Ground-state bootstrap of an anharmonic well in a magnetic field

A spinless particle of unit mass and charge moves in ℝ², with ħ = 1, in a uniform field B = 0.5 across the plane. H = ½(p − A)² + V, with A = ½B(−y, x) and
  V = 0.5x² + x⁴ + 0.5y² + 0.5y⁴ − 0.1x³.
Bound the ground energy E₀ on both sides.

Bounds, including those on V and trial energies, are rounded outwards (lower ones down, upper ones up). Widths and growth factors come from the printed numbers, and keep two significant digits.

Expanded,
  H = 0.5p_x² + 0.5p_y² − 0.25xp_y + 0.25yp_x + x⁴ + 0.5y⁴ − 0.1x³ + 0.53125x² + 0.53125y².
Means are averaged over the symmetry y → −y with complex conjugation. The equations of motion are
  i[H, x] = p_x + 0.25y
  i[H, y] = p_y − 0.25x
  i[H, p_x] = 0.25p_y − 4x³ + 0.3x² − 1.0625x
  i[H, p_y] = −0.25p_x − 2y³ − 1.0625y
and stationarity gives
  O = y: ⟨p_y⟩ − 0.25⟨x⟩ = 0
  O = p_x: (20⟨p_y⟩ − 320⟨x³⟩ + 24⟨x²⟩ − 85⟨x⟩)/80 = 0
  O = xy: ⟨xp_y⟩ + ⟨yp_x⟩ − 0.25⟨x²⟩ + 0.25⟨y²⟩ = 0
  O = xp_x: (80⟨p_x²⟩ + 20⟨xp_y⟩ + 20⟨yp_x⟩ − 320⟨x⁴⟩ + 24⟨x³⟩ − 85⟨x²⟩)/80 = 0
  O = yp_y: (16⟨p_y²⟩ − 4⟨xp_y⟩ − 4⟨yp_x⟩ − 32⟨y⁴⟩ − 17⟨y²⟩)/16 = 0
No operator lowers the ground energy, so ⟨O†[H, O]⟩ ≥ 0:
  O = x − iy: −⟨xp_y⟩ + ⟨yp_x⟩ + 0.25⟨x²⟩ + 0.25⟨y²⟩ + 1 ≥ 0
  O = p_x + ip_y: (−20⟨p_x²⟩ − 20⟨p_y²⟩ + 320⟨x³p_y⟩ − 160⟨y³p_x⟩ − 24⟨x²p_y⟩ + 85⟨xp_y⟩ − 85⟨yp_x⟩ + 480⟨x²⟩ + 240⟨y²⟩ − 24⟨x⟩ + 85)/80 ≥ 0
  O = p_x − ip_y: (20⟨p_x²⟩ + 20⟨p_y²⟩ − 320⟨x³p_y⟩ + 160⟨y³p_x⟩ + 24⟨x²p_y⟩ − 85⟨xp_y⟩ + 85⟨yp_x⟩ + 480⟨x²⟩ + 240⟨y²⟩ − 24⟨x⟩ + 85)/80 ≥ 0
  O = p_x − ix: (−160⟨p_x²⟩ + 40⟨xp_y⟩ − 40⟨yp_x⟩ − 640⟨x⁴⟩ + 48⟨x³⟩ + 790⟨x²⟩ − 48⟨x⟩ + 165)/160 ≥ 0
  O = p_y − iy: (−32⟨p_y²⟩ + 8⟨xp_y⟩ − 8⟨yp_x⟩ − 64⟨y⁴⟩ + 62⟨y²⟩ + 33)/32 ≥ 0

The lowest Landau level and V ≥ −0.001, which a sum of squares proves, give E₀ ≥ 0.249. With mixed moments, H equals 1.25 + v†Gv, where the positive pivots of G's Gaussian elimination show that it is a sum of squares:
  v = (p_y, ip_x, y², x², iy, x, 1), G = [0.5, −0.087, 0, 0, −0.671, −0.125, 0; −0.087, 0.5, 0, −0.007, 0.125, 0.767, −0.0127; 0, 0, 0.5, 0, 0, 0, −0.187; 0, −0.007, 0, 1, 0, −0.05, −0.325; −0.671, 0.125, 0, 0, 0.90525, 0.181, 0; −0.125, 0.767, 0, −0.05, 0.181, 1.18125, −0.007; 0, −0.0127, −0.187, −0.325, 0, −0.007, 0.188], pivots ≈ 0.50, 0.48, 0.50, 1.0, 0.0046, 0.0029, 0.012
So E₀ ≥ 1.25.

By themselves, squares O†O with O above weight 2 add nothing, since their leading terms can't cancel. They count in the rows that impose both ⟨O†O⟩ ≥ 0 and ⟨O†[H, O]⟩ ≥ 0. The weights are 1 for x and y and 2 for each momentum. The table has the least and greatest ⟨H⟩ that the constraints allow, for all O up to a weight, from exactly checked semidefinite duals. The width between them is relative to E₀ − min V ≈ 1.52.

constraints | free moments | lower | upper | width | seconds
squares only | 16 | 1.26 | none | — | 0.02
both, weight 2 | 13 | 1.26 | 1.96 | 0.46 | 0.03
both, weight 3 | 27 | 1.5148 | 1.539 | 0.016 | 0.06
both, weight 4 | 43 | 1.5165607 | 1.51684 | 1.8×10⁻⁴ | 0.3
both, weight 5 | 70 | 1.51656711 | 1.51656735 | 1.6×10⁻⁷ | 1

A trial state with 46 oscillator states a mode gives E₀ ≤ 1.51656713. With constraints left out at weight 3, each bound's distance from the opposite end of the best interval, [1.51656711, 1.51656713], grows by the factor in brackets:

restriction | lower | upper
momenta appear in no product | 1.5111 (×3.1) | 1.95 (×19)
no O above weight 2 mixes variables | 1.5147 (×1.1) | 1.539 (×1.0)
⟨O†[H, O]⟩ ≥ 0 only to weight 2, stationarity kept | 1.26 (×150) | 1.96 (×20)
⟨O†O⟩ only to weight 2 | 1.26 (×150) | 1.95 (×19)

With ⟨H⟩ at most the trial state's energy, the constraints bound other means, beside uncertified values.

mean of | certified at weight 3 | an optimum with squares only
L = xp_y − yp_x | [0.0003, 0.0035] | 0.00091
x² + y² | [0.5586, 0.5625] | 0.70
x | [0.013, 0.024] | 0.020
x² − y² | [−0.0501, −0.0439] | −0.047
(x² + y²)² | [0.589, 0.600] | 0.49

The trial states (x + iy)ᵐ exp(−(x² + y²)/4v) have energies
  m = 0: 0.25/v + 1.0625v + 4.5v² ≤ 1.541 at v = 0.27
  m = 1: 0.5/v − 0.25 + 2.125v + 13.5v² ≤ 3.121 at v = 0.24
At B = 0, weight 3 and a trial state put the ground energy in [1.4974, 1.4993], so the diamagnetic shift is in [0.01726, 0.01917]. In other fields, at weight 3:

B | E₀ | ⟨xp_y − yp_x⟩
0.25 | [1.501, 1.526] | [−0.007, 0.010]
0.75 | [1.536, 1.560] | [−0.004, 0.013]
1 | [1.566, 1.589] | [−0.002, 0.015]